Ground-state bootstrap of a chain of double wells

On the whole of ℝ³, with ħ = 1, H = 0.5p_x² + 0.5p_y² + 0.25p_z² + V and
  V = −0.5(x² + y² + z²) + 0.5(x⁴ + y⁴ + z⁴) + (x²y² + y²z²) + 0.5x.
Bound the ground energy E₀ on both sides.

Bounds, including derived ones, are rounded outwards (lower ones down, upper ones up). Widths, growth factors and percentages come from the printed numbers, and keep two significant digits.

Expanded, V = 0.5x⁴ + x²y² + 0.5y⁴ + y²z² + 0.5z⁴ − 0.5x² − 0.5y² − 0.5z² + 0.5x. The ground state is invariant under z → −z and y → −y. The partial derivatives of V are
  V_x = 2x³ + 2xy² − x + 0.5
  V_y = 2x²y + 2y³ + 2yz² − y
  V_z = 2y²z + 2z³ − z
Stationarity, ⟨[H, O]⟩ = 0, gives
  O = xp_x: ⟨p_x²⟩ = 2⟨x⁴⟩ + 2⟨x²y²⟩ − ⟨x²⟩ + 0.5⟨x⟩
  O = yp_y: ⟨p_y²⟩ = 2⟨x²y²⟩ + 2⟨y⁴⟩ + 2⟨y²z²⟩ − ⟨y²⟩
  O = zp_z: ⟨p_z²⟩ = 4⟨y²z²⟩ + 4⟨z⁴⟩ − 2⟨z²⟩
  O = p_x: 2⟨x³⟩ + 2⟨xy²⟩ − ⟨x⟩ + 0.5 = 0
So E₀ = ⟨ε⟩, with ε = 1.5x⁴ + 3x²y² + 1.5y⁴ + 3y²z² + 1.5z⁴ − x² − y² − z² + 0.75x.

Every state has ⟨O†O⟩ ≥ 0, and the ground state also has ⟨O†[H, O]⟩ ≥ 0, as O cannot lower its energy. For O = ∂_x + W, with a polynomial W, these are ⟨P⟩ ≥ 0 and ⟨N⟩ ≥ 0, where
  P = xV_x + W² − W_x, N = ½V_xx − 2WV_x + 0.5W_x² + 0.5W_y² + 0.25W_z², and likewise in the other variables, with their own ⟨p²⟩ from above as the first term of P.

From below:
  O = ∂_x + 0.4 + 0.8x − 0.3x² − 0.3y²: P₁ = 2.09x⁴ + 2.18x²y² + 0.09y⁴ − 0.48x³ − 0.48xy² − 0.6x² − 0.24y² + 1.74x − 0.64
  O = ∂_y + 1.2y − 0.1xy: P₂ = 2.01x²y² + 2y⁴ + 2y²z² − 0.24xy² + 0.44y² + 0.1x − 1.2
  O = ∂_z + z: P₃ = 4y²z² + 4z⁴ − z² − 1
  ε − 0.5P₁ − 0.5P₂ − 0.25P₃ = 0.455x⁴ + 0.905x²y² + 0.455y⁴ + y²z² + 0.5z⁴ + 0.24x³ + 0.36xy² − 0.7x² − 1.1y² − 0.75z² − 0.17x + 1.17
This equals 0.44 + 0.39y²z² + Σ vᵀGv, where the positive pivots of G's Gaussian elimination show that it is a sum of squares:
  v = (z², y², x², x, 1), G = [0.5, 0.305, 0, 0, −0.375; 0.305, 0.455, 0.3125, 0.086, −0.567; 0, 0.3125, 0.455, 0.12, −0.4; 0, 0.086, 0.12, 0.1, −0.085; −0.375, −0.567, −0.4, −0.085, 0.73], pivots ≈ 0.50, 0.27, 0.092, 0.068, 0.014
  v = (xy, y), G = [0.28, 0.094; 0.094, 0.034], pivots ≈ 0.28, 0.0024
Hence E₀ ≥ 0.44.

From above:
  O = ∂_x + 2x: N₄ = −8x⁴ − 8x²y² + 7x² + y² − 2x + 1.5
  O = ∂_y + 2y: N₅ = −8x²y² − 8y⁴ − 8y²z² + x² + 7y² + z² + 1.5
  O = ∂_z + 2.9z: N₆ = −11.6y²z² − 11.6z⁴ + y² + 8.8z² + 1.6025
  −ε − 0.25N₄ − 0.23N₅ − 0.16N₆ + 0.21V_x = 0.5x⁴ + 0.84x²y² + 0.34y⁴ + 0.696y²z² + 0.356z⁴ + 0.42x³ + 0.42xy² − 0.98x² − 1.02y² − 0.638z² − 0.46x − 0.8714
This equals −1.76 + 0.3y²z² + Σ vᵀGv:
  v = (z², y², x², x, 1), G = [0.356, 0.198, 0, 0, −0.319; 0.198, 0.34, 0.325, 0.142, −0.5325; 0, 0.325, 0.5, 0.21, −0.54; 0, 0.142, 0.21, 0.1, −0.23; −0.319, −0.5325, −0.54, −0.23, 0.8886], pivots ≈ 0.36, 0.23, 0.041, 0.010, 0.018
  v = (xy, y), G = [0.19, 0.068; 0.068, 0.045], pivots ≈ 0.19, 0.021
Hence E₀ ≤ 1.76.

Give weight 1 to x, y and z and weight 2 to each momentum. Both conditions, for all O up to a total weight, and stationarity, for products of two such O, form a semidefinite program in the moments. Its least and greatest ⟨H⟩ bound E₀, and its duals are checked exactly. The width between the bounds is relative to the zero-point energy, E₀ − min V ≈ 1.68.

constraints | free moments | lower | upper | width | seconds
⟨V⟩ with position moments only | 13 | −0.6524 | none | — | 0.02
weight 2, without ⟨O†[H, O]⟩ ≥ 0 | 12 | 0.55 | none | — | 0.03
weight 2 (13 operators) | 17 | 0.55 | 1.68 | 0.67 | 0.04
weight 3 (32 operators) | 44 | 1.0226 | 1.107 | 0.050 | 0.1
weight 4 (71 operators) | 84 | 1.030757 | 1.0324 | 9.8×10⁻⁴ | 1
weight 5 (140 operators) | 164 | 1.03080840 | 1.0308120 | 2.1×10⁻⁶ | 11

Trial states give E₀ ≤ 1.045 (Hartree product) and E₀ ≤ 1.03080861 (24 oscillator states a variable). The bootstrap's upper bound passes the first at weight 4.

With constraints left out at weight 4, each bound's distance from the opposite end of the best interval, [1.03080840, 1.03080861], grows by the factor in brackets:

restriction | lower | upper
no O above weight 2 mixes three variables | 1.030754 (×1.1) | 1.0326 (×1.1)
⟨O†[H, O]⟩ ≥ 0 only to weight 3, stationarity kept | 1.0238 (×140) | 1.106 (×47)
⟨O†O⟩ only to weight 3 | 1.0258 (×97) | 1.060 (×18)
no O of weight 4 acts on x | 1.0269 (×76) | 1.065 (×21)
no O of weight 4 acts on y | 1.0281 (×52) | 1.078 (×30)

The same constraints bound other means. The further columns are uncertified.

mean of | certified at weight 4 | a loose optimum at weight 2, without ⟨O†[H, O]⟩ ≥ 0 | Hartree product state
x | [−0.2975, −0.2952] | −0.16 | −0.29
x² | [0.4526, 0.4543] | 0.56 | 0.45
y² | [0.3374, 0.3390] | 0.43 | 0.33
z² | [0.3156, 0.3176] | 0.48 | 0.31
x²y² | [0.1362, 0.1374] | 0.011 | 0.15
y²z² | [0.0963, 0.0975] | 0 within 10⁻⁴ | 0.10
x²z² | [0.1440, 0.1464] | 0.43 | 0.14
x⁴ | [0.5227, 0.5247] | 0.54 | 0.51
p_x² | [0.7183, 0.7203] | 0.47 | 0.72

The variance of x is at least 0.364, so the dipole sum rule makes its polarizability at least 4 × 0.364² ≥ 0.529. A Gaussian with variances 0.34, 0.32 and 0.3, centred at (−0.27, 0, 0), gives E₀ ≤ 1.0823, above the best upper bound by 3.1% of the zero-point energy. The harmonic approximation min V + ½Σω, with min V ≈ −0.652 and ω ≈ 1, 1.25, 1.92, gives 1.433, which is provably too high.